Heat-bath dynamics of the paths of a 4-state Markov chain

A doubly infinite sequence of the letters a, b, c, d is a stationary Markov chain, whose transition matrix is [[2,1,0,0], [2,0,1,0], [1,1,0,1], [0,1,1,1]]/3. At rate 1 each site is redrawn given all the others. Bound the generator's gap Δ in equilibrium.

All bounds are rounded outwards (lower ones down, upper ones up). The percentage width comes from the printed bounds, as does the percentage after “at least”, which is rounded down.

Minus the generator is H = Σhᵢ, with projectors hᵢ = 1 − (conditional average over site i). In each context, with a dot for that site, the odds of a:b:c:d are
2:1:0:0 in a·a
4:0:1:0 in b·a
2:0:1:0 in b·b
1:1:0:0 in c·a
1:0:0:1 in c·b
0:1:0:1 in c·c d·c
0:2:1:0 in d·a
0:0:1:1 in d·b d·d
Elsewhere its value is forced.
The moves connect all fillings of 5 or more sites, so only constants are invariant.

H² is H plus anticommutators, and only nearby ones can be negative. They obey {hᵢ,hⱼ} ≥ −c(hᵢ + hⱼ), with c the largest canonical correlation below 1 between the two sites, given the rest. The leading cases, one for each nonzero value:
context | joint weights | c²
a··a | [[8,4,0,0], [4,0,1,0], [0,0,0,0], [0,0,0,0]] | 11/45
a··b | [[4,0,0,0], [2,0,1,0], [0,0,0,0], [0,0,0,0]] | 4²/(4·3·6·1) = 2/9
b··b | [[4,0,0,0], [0,0,0,0], [1,0,0,1], [0,0,0,0]] | 4²/(4·2·5·1) = 2/5
b··c | [[0,2,0,0], [0,0,0,0], [0,1,0,1], [0,0,0,0]] | 2²/(2·2·3·1) = 1/3
c··a | [[4,2,0,0], [4,0,1,0], [0,0,0,0], [0,2,1,0]] | 90x² − 45x + 4 = 0, x = (15 + √65)/60
c··b | [[2,0,0,0], [2,0,1,0], [0,0,0,0], [0,0,1,1]] | 24x² − 18x + 1 = 0, x = (9 + √57)/24
c··c | [[0,1,0,0], [0,0,0,0], [0,0,0,0], [0,1,0,1]] | 1²/(1·2·2·1) = 1/4
d··a | [[0,0,0,0], [4,0,1,0], [2,2,0,0], [0,2,1,0]] | 20x² − 11x + 1 = 0, x = (11 + √41)/40
d··b | [[0,0,0,0], [2,0,1,0], [1,0,0,1], [0,0,1,1]] | 144x² − 76x + 9 = 0, x = (19 + √37)/72
d··d | [[0,0,0,0], [0,0,1,0], [0,0,0,1], [0,0,1,1]] | 1/2
So c ≤ 0.831: H² ≥ (1 − 2c)H has coefficient −0.662 and fails.

The transfer matrix on a, b, c, d is [[2,1,0,0], [2,0,1,0], [1,1,0,1], [0,1,1,1]]/3. From (3x + 1)(x − 1)(9x² − 3x − 1) = 0 its top eigenvalue is 1, with left vector (12, 5, 2, 1) and right (1, 1, 1, 1). So P(aa) = 2/5, P(ab) = 1/5, P(ba) = 1/6, P(bc) = 1/12, P(ca) = 1/30, P(cb) = 1/30, P(cd) = 1/30, P(db) = 1/60, P(dc) = 1/60, P(dd) = 1/60.

Upper bounds. A test function Σₓe^(ikx)uₓ gives Δ ≤ f/S, its Dirichlet form over its variance, per site. Below, [w] is 1 where the string w occurs and 0 elsewhere. For u = [d] at k = 0, f sums probability × rate × |change|² over one direction of each move that contributes: (d→b)c 1/60 × 1/2 × 1; c(d→a)b 1/90 × 1/2 × 1; d(d→c)b 1/180 × 1/2 × 1; d(d→c)d 1/180 × 1/2 × 1. S is the Fourier sum of the covariances at all distances. The best few distinct bounds from each length of string, with k the best multiple of π/2 or π/3 for each u:
u | mean | covariance at distance 0, 1, … | k | S | f | Δ ≤
[d] | 1/20 | 19/400, 17/1200, 31/3600 | 0 | 91/800 | 7/360 | 20/117
[a] − [c] | 1/2 | 9/20, 7/60, 11/180 | 0 | 39/40 | 5/18 | 100/351
[a] − [d] | 11/20 | 139/400, 137/1200, 331/3600 | 0 | 751/800 | 191/1080 | 0.189
[b] − [c] | 3/20 | 131/400, −167/1200, 73/1200 | π | 347/440 | 61/360 | 0.215
[ab] | 1/5 | 4/25, −1/25, 1/225 | π | 14/55 | 61/540 | 0.444
[cd] | 1/30 | 29/900, −1/900, 7/2700 | 0 | 73/1800 | 1/72 | 25/73
Optimizing u on 2, 3, 4, 5 sites (6, 14, 33, 77 parameters, 0.06 s) gives Δ ≤ 0.120, 0.104, 0.101, 0.0996 at k = 0.

Lower bounds. Let εₘ be the least nonzero level of m consecutive terms with the worst fixed boundary. Terms more than 1 apart commute, so their products are ≥ 0, and ‖h‖ ≤ 1. Squaring the block and adding its translates, as Knabe did, then gives Δ ≥ (mεₘ − 1)/(m − 1), which no length below makes positive. A semidefinite program also finds a γ for which H² − γH splits into positive m-term pieces and positive distant products, so Δ ≥ γ.
m | largest matrix | εₘ ≥ | that boundary | unknowns in the program | γ | seconds
2 | 6 | 0.1695 | c…b | 10 | fails (≈ −0.37) | 0.03
3 | 16 | 0.1339 | c…d | 94 | fails (≈ −0.027) | 0.07
4 | 40 | 0.0414 | b…d | 618 | 0.0399 | 0.4
5 | 96 | 0.0133 | a…d | 3668 | 0.0800 | 9
6 | 228 | 0.0161 | a…d | – | not run | 0.1

So 0.0800 ≤ Δ ≤ 0.0996, a width of 20% of the upper bound. The level ε₆ ≤ 0.0162, with 1, 7, 21, 30, 29, 12% of its energy on successive terms, lies at least 79% below Δ: the ends put it inside the bulk gap.